Local energies for hard-core bosons on a strip of three triangles

The bonds ⟨ij⟩ are 1–2, 1–3, 2–3, 2–4, 3–4, 3–5, 4–5. N bosons, at most one to a site, have H = Σ [V nᵢnⱼ − t(bᵢ†bⱼ + bⱼ†bᵢ)]. Enclose the lowest eigenvalue E₀ for
  (a) N = 3; t = 1; V = 3
  (b) N = 3; t = 1 on 2–4 and 2 elsewhere; V = 4
  (c) N = 3; t = 2 on 1–3, 2–4, 3–5 and 1 elsewhere; V = 4 on 2–4, −1 on 1–2, 4–5 and 1 elsewhere

Bounds are rounded outwards (lower ones down, upper ones up). Percentages come from the rounded numbers as printed.

(a) No off-diagonal element is positive, so by Perron–Frobenius some ground state is nonnegative and has every symmetry. Up to the site permutation (1 5)(2 4), the amplitudes (with their weights) are ψ₁ on 11100 (2), ψ₂ on 11010 (2), ψ₃ on 11001 (2), ψ₄ on 10110 (2), ψ₅ on 10101 (1), ψ₆ on 01110 (1). The weight w counts the configurations that share an amplitude. H is symmetric for the squared norm Σ wψ², and ⟨H⟩ = Σ wψ(Hψ)/Σ wψ². On the amplitudes, H acts as
  (Hψ)₁ = 9ψ₁ − ψ₂ − ψ₃ − ψ₄
  (Hψ)₂ = −ψ₁ + 6ψ₂ − ψ₃ − ψ₄ − ψ₆
  (Hψ)₃ = −ψ₁ − ψ₂ + 2ψ₃ − ψ₄ − ψ₅
  (Hψ)₄ = −ψ₁ − ψ₂ − ψ₃ + 6ψ₄ − ψ₅ − ψ₆
  (Hψ)₅ = −2ψ₃ − 2ψ₄ + 6ψ₅
  (Hψ)₆ = −2ψ₂ − 2ψ₄ + 9ψ₆
The row sums are 6, 2, −2, 1, 2, 5, so E₀ ≥ −2 (Gershgorin).

For any positive ψ, the lowest level is a weighted average of the entry-by-entry ratios Hψ/ψ, as the overlap of ψ with that nonnegative ground state shows. So the least ratio is a lower bound (Barta), while ⟨H⟩ is an upper bound. ψ = (1, 1, 2, 1, 1, 1) gives Hψ = (5, 1, 0, 0, 0, 5), with ratios 5, 1, 0, 0, 0, 5. The least gives E₀ ≥ 0, and ⟨H⟩ = (10 + 2 + 5)/(2 + 2 + 8 + 2 + 1 + 1) = 17/16 = 1.0625.

ψ = (4, 7, 19, 8, 10, 4) gives Hψ = (2, 7, 9, 4, 6, 6), with ratios of about 0.5, 1, 0.47, 0.5, 0.6, 1.5. The least gives E₀ ≥ 9/19 ≥ 0.4736, and ⟨H⟩ = (16 + 98 + 342 + 64 + 60 + 24)/(32 + 98 + 722 + 128 + 100 + 16) = 151/274 ≤ 0.5511.

ψ = (15, 24, 73, 30, 38, 13) gives Hψ = (8, 13, 39, 17, 22, 9), with ratios of about 0.53, 0.54, 0.53, 0.57, 0.58, 0.69. The least gives E₀ ≥ 8/15 ≥ 0.5333, and ⟨H⟩ = (240 + 624 + 5694 + 1020 + 836 + 117)/(450 + 1152 + 10658 + 1800 + 1444 + 169) ≤ 0.5444.

Hence 0.5333 ≤ E₀ ≤ 0.5444, a gap of 0.45% of the trial energy's depth below the best unsymmetrized configuration (at 3). Numerically (uncertified) E₀ ≈ 0.5442, so the lower bound has 98% of the slack.

(b) Now
  (Hψ)₁ = 12ψ₁ − 2ψ₂ − 2ψ₃ − ψ₄
  (Hψ)₂ = −2ψ₁ + 8ψ₂ − 2ψ₃ − 2ψ₄ − 2ψ₆
  (Hψ)₃ = −2ψ₁ − 2ψ₂ + 3ψ₃ − 2ψ₄ − 2ψ₅
  (Hψ)₄ = −ψ₁ − 2ψ₂ − 2ψ₃ + 8ψ₄ − 2ψ₅ − 2ψ₆
  (Hψ)₅ = −4ψ₃ − 4ψ₄ + 8ψ₅
  (Hψ)₆ = −4ψ₂ − 4ψ₄ + 12ψ₆
The row sums are 7, 0, −5, −1, 0, 4, so E₀ ≥ −5.

ψ = (1, 2, 3, 2, 2, 2) gives Hψ = (0, 0, −5, −3, −4, 8), with ratios of about 0, 0, −1.67, −1.5, −2, 4. The least gives E₀ ≥ −2, and ⟨H⟩ = (−30 − 12 − 8 + 16)/(2 + 8 + 18 + 8 + 4 + 4) = −17/22 ≤ −0.7727.

ψ = (3, 5, 10, 6, 7, 4) gives Hψ = (0, −6, −12, −7, −8, 4), with ratios of about 0, −1.2, −1.2, −1.17, −1.14, 1. The least gives E₀ ≥ −6/5 = −1.2, and ⟨H⟩ = (−60 − 240 − 84 − 56 + 16)/(18 + 50 + 200 + 72 + 49 + 16) = −424/405 ≤ −1.0469.

ψ = (24, 42, 87, 51, 61, 29) gives Hψ = (−21, −46, −95, −54, −64, −24), with ratios of about −0.875, −1.10, −1.09, −1.06, −1.05, −0.83. The least gives E₀ ≥ −23/21 ≥ −1.0953, and ⟨H⟩ = (−1008 − 3864 − 16530 − 5508 − 3904 − 696)/(1152 + 3528 + 15138 + 5202 + 3721 + 841) ≤ −1.0651.

Hence −1.0953 ≤ E₀ ≤ −1.0651, a gap of 0.60% of the trial energy's depth below the best unsymmetrized configuration (at 4). Numerically E₀ ≈ −1.0655, so the lower bound has 99% of the slack.

(c) Now
  (Hψ)₁ = ψ₁ − ψ₂ − 2ψ₃ − 2ψ₄
  (Hψ)₂ = −ψ₁ + 3ψ₂ − ψ₃ − ψ₄ − 2ψ₆
  (Hψ)₃ = −2ψ₁ − ψ₂ − 3ψ₃ − 2ψ₄ − ψ₅
  (Hψ)₄ = −2ψ₁ − ψ₂ − 2ψ₃ + 2ψ₄ − ψ₅ − ψ₆
  (Hψ)₅ = −2ψ₃ − 2ψ₄ + 2ψ₅
  (Hψ)₆ = −4ψ₂ − 2ψ₄ + 6ψ₆
The row sums are −4, −2, −9, −5, −2, 0, so E₀ ≥ −9.

ψ = (3, 2, 5, 3, 2, 2) gives Hψ = (−15, −9, −31, −16, −12, −2), with ratios of about −5, −4.5, −6.2, −5.33, −6, −1. The least gives E₀ ≥ −31/5 = −6.2, and ⟨H⟩ = (−90 − 36 − 310 − 96 − 24 − 4)/(18 + 8 + 50 + 18 + 4 + 4) = −280/51 ≤ −5.4901.

ψ = (5, 3, 10, 5, 4, 2) gives Hψ = (−28, −15, −57, −29, −22, −10), with ratios −5.6, −5, −5.7, −5.8, −5.5, −5. The least gives E₀ ≥ −29/5 = −5.8, and ⟨H⟩ = (−280 − 90 − 1140 − 290 − 88 − 20)/(50 + 18 + 200 + 50 + 16 + 4) = −954/169 ≤ −5.6449.

ψ = (44, 25, 89, 45, 35, 17) gives Hψ = (−249, −137, −505, −253, −198, −88), with ratios of about −5.66, −5.48, −5.67, −5.62, −5.66, −5.18. The least gives E₀ ≥ −505/89 ≥ −5.6742, and ⟨H⟩ = (−21912 − 6850 − 89890 − 22770 − 6930 − 1496)/(3872 + 1250 + 15842 + 4050 + 1225 + 289) ≤ −5.6486.

Hence −5.6742 ≤ E₀ ≤ −5.6486, a gap of 0.55% of the trial energy's depth below the best unsymmetrized configuration (at −1). Numerically E₀ ≈ −5.6493, so the lower bound has 97% of the slack.